Weighted Anderson clusters for the spin-1 Heisenberg bond-alternating diamond chain

Each cell n ∈ ℤ has spins aₙ, bₙ and cₙ of length 1 (ħ = 1), and

H = Σₙ [aₙ·bₙ + aₙ·cₙ − 0.25 (bₙ·aₙ₊₁ + cₙ·aₙ₊₁) + 2 bₙ·cₙ].

Bound the ground-state energy per cell, e, by sharing each coupling among its copies in a finite cluster, equally and then optimally.

Gaps come from the printed, rounded bounds.

If the translates of K add up to H, then e is at least K's lowest level. All bounds are verified and rounded outwards. On the consecutive sites a₁, b₁, c₁, a₂, b₂ (written a₁…b₂), equal shares give

K = (1/2) (a₁·b₁ + a₂·b₂) + a₁·c₁ − (1/4) (b₁·a₂ + c₁·a₂) + 2 b₁·c₁.

The lowest sectors of K begin at −4.760 for total spin 0 (6 multiplets), −5.2355 for 1 (15), −4.743 for 2 (15) and −3.751 for 3 (10). So e ≥ −5.236.

The lowest multiplet has ⟨a₁·b₁⟩ = 0.75 and ⟨a₂·b₂⟩ = −2.00. To first order, moving part of a positive coupling to a copy with a higher mean raises the level. Optimizing and rounding gives

K = a₁·b₁ + a₁·c₁ − 0.25 b₁·a₂ − 0.25 c₁·a₂ + 2 b₁·c₁.

The lowest sectors of K begin at −4.0702 for total spin 0, −4.0702 for 1, −4.0702 for 2 and −4 for 3. The lowest is a root of 32λ³ + 240λ² + 502λ + 225. So e ≥ −4.071. These shares leave b₂ out altogether.

Matrix-product states of bond dimension χ give e ≤ −3.806 (χ = 2), −4.034 (χ = 4), −4.0361 (χ = 8) and −4.0389 (χ = 16 to 48). For 8 of the 14 clusters tried, picked by their results, the table has the lower bound with equal shares, that level's total spin, and the bound with optimized shares. A gap is the distance to −4.0389 as a fraction of |e| ≈ 4.0389.

cluster | spins | states | equal shares | total spin | gap | optimized | gap | time
a₁…a₂ | 4 | 81 | −4.071 | 1 | 0.79% | −4.071 | 0.79% | 0.01 s
c₁…a₃ | 5 | 243 | −4.169 | 2 | 3.2% | −4.071 | 0.79% | 0.03 s
a₁…c₂ | 6 | 729 | −4.115 | 1 | 1.9% | −4.071 | 0.79% | 0.02 s
a₁…a₃ | 7 | 2187 | −4.056 | 1 | 0.42% | −4.0448 | 0.15% | 0.1 s
b₁…b₃ | 7 | 2187 | −5.522 | 0 | 37% | −4.069 | 0.75% | 0.4 s
c₁…c₃ | 7 | 2187 | −4.185 | 1 | 3.6% | −4.066 | 0.67% | 0.2 s
c₁…a₄ | 8 | 6561 | −4.126 | 1 | 2.2% | −4.0448 | 0.15% | 2 s
a₁…c₃ | 9 | 19683 | −4.078 | 1 | 0.97% | −4.0448 | 0.15% | 22 s

So −4.0448 ≤ e ≤ −4.0389. The lower bound comes from the row a₁…a₃, by a separate certificate that is not printed. The cluster b₁…b₃, which cuts a₁·b₁, a₁·c₁ on the left and a₃·c₃, b₃·a₄, b₃·c₃ on the right, leaves an optimized gap of 0.0301, which is 5.1 times the 0.0059 of a₁…a₃, which cuts b₀·a₁, c₀·a₁ on the left and a₃·b₃, a₃·c₃ on the right. On a₁…a₃ optimizing gains 0.0112. With the rest kept equal, reweighting aₙ·bₙ and aₙ·cₙ alone recovers 5% of the unrounded gain; bₙ·aₙ₊₁ and cₙ·aₙ₊₁ alone, 39%; bₙ·cₙ alone, under 0.1% (separate gains need not add up).

On a₁…a₃, the rounded shares below, listed from left to right, prove e ≥ −4.0450. This cluster's −4.0448 in the table above uses the shares before rounding. At the optimum, some state of the lowest level gives all copies of a term one mean. The means are uncertified.

term | copies' means at equal shares | new shares | common mean at the optimum | trial state
aₙ·bₙ | −0.99, −0.96 | 0.203, 0.797 | −0.891 | −0.982
aₙ·cₙ | −0.99, −0.96 | 0.203, 0.797 | −0.891 | −0.982
bₙ·aₙ₊₁ | 0.15, 0.26 | −0.128, −0.122 | 0.171 | 0.150
cₙ·aₙ₊₁ | 0.15, 0.26 | −0.128, −0.122 | 0.171 | 0.150
bₙ·cₙ | −1.00, −1.00 | 0.428, 1.572 | −1.089 | −1.000

Periodic rings have the uncertified energies per cell −4.0702 for 2 cells (below [−4.0448, −4.0389]) and −4.0369 for 3 (above).

With coupling J on bₙ·cₙ, the cluster a₁…b₂ has these rounded best shares. The upper bounds use χ ≤ 16.

J | equal-share bound | shares of aₙ·bₙ | e ≥ | e ≤
0.5 | −3.174 | 1, 0 | −2.908 | −2.811
1 | −3.577 | 1, 0 | −3.071 | −3.038
3 | −7.142 | 1, 0 | −6 | −5.999999
4 | −9.101 | 1, 0 | −8 | −7.999999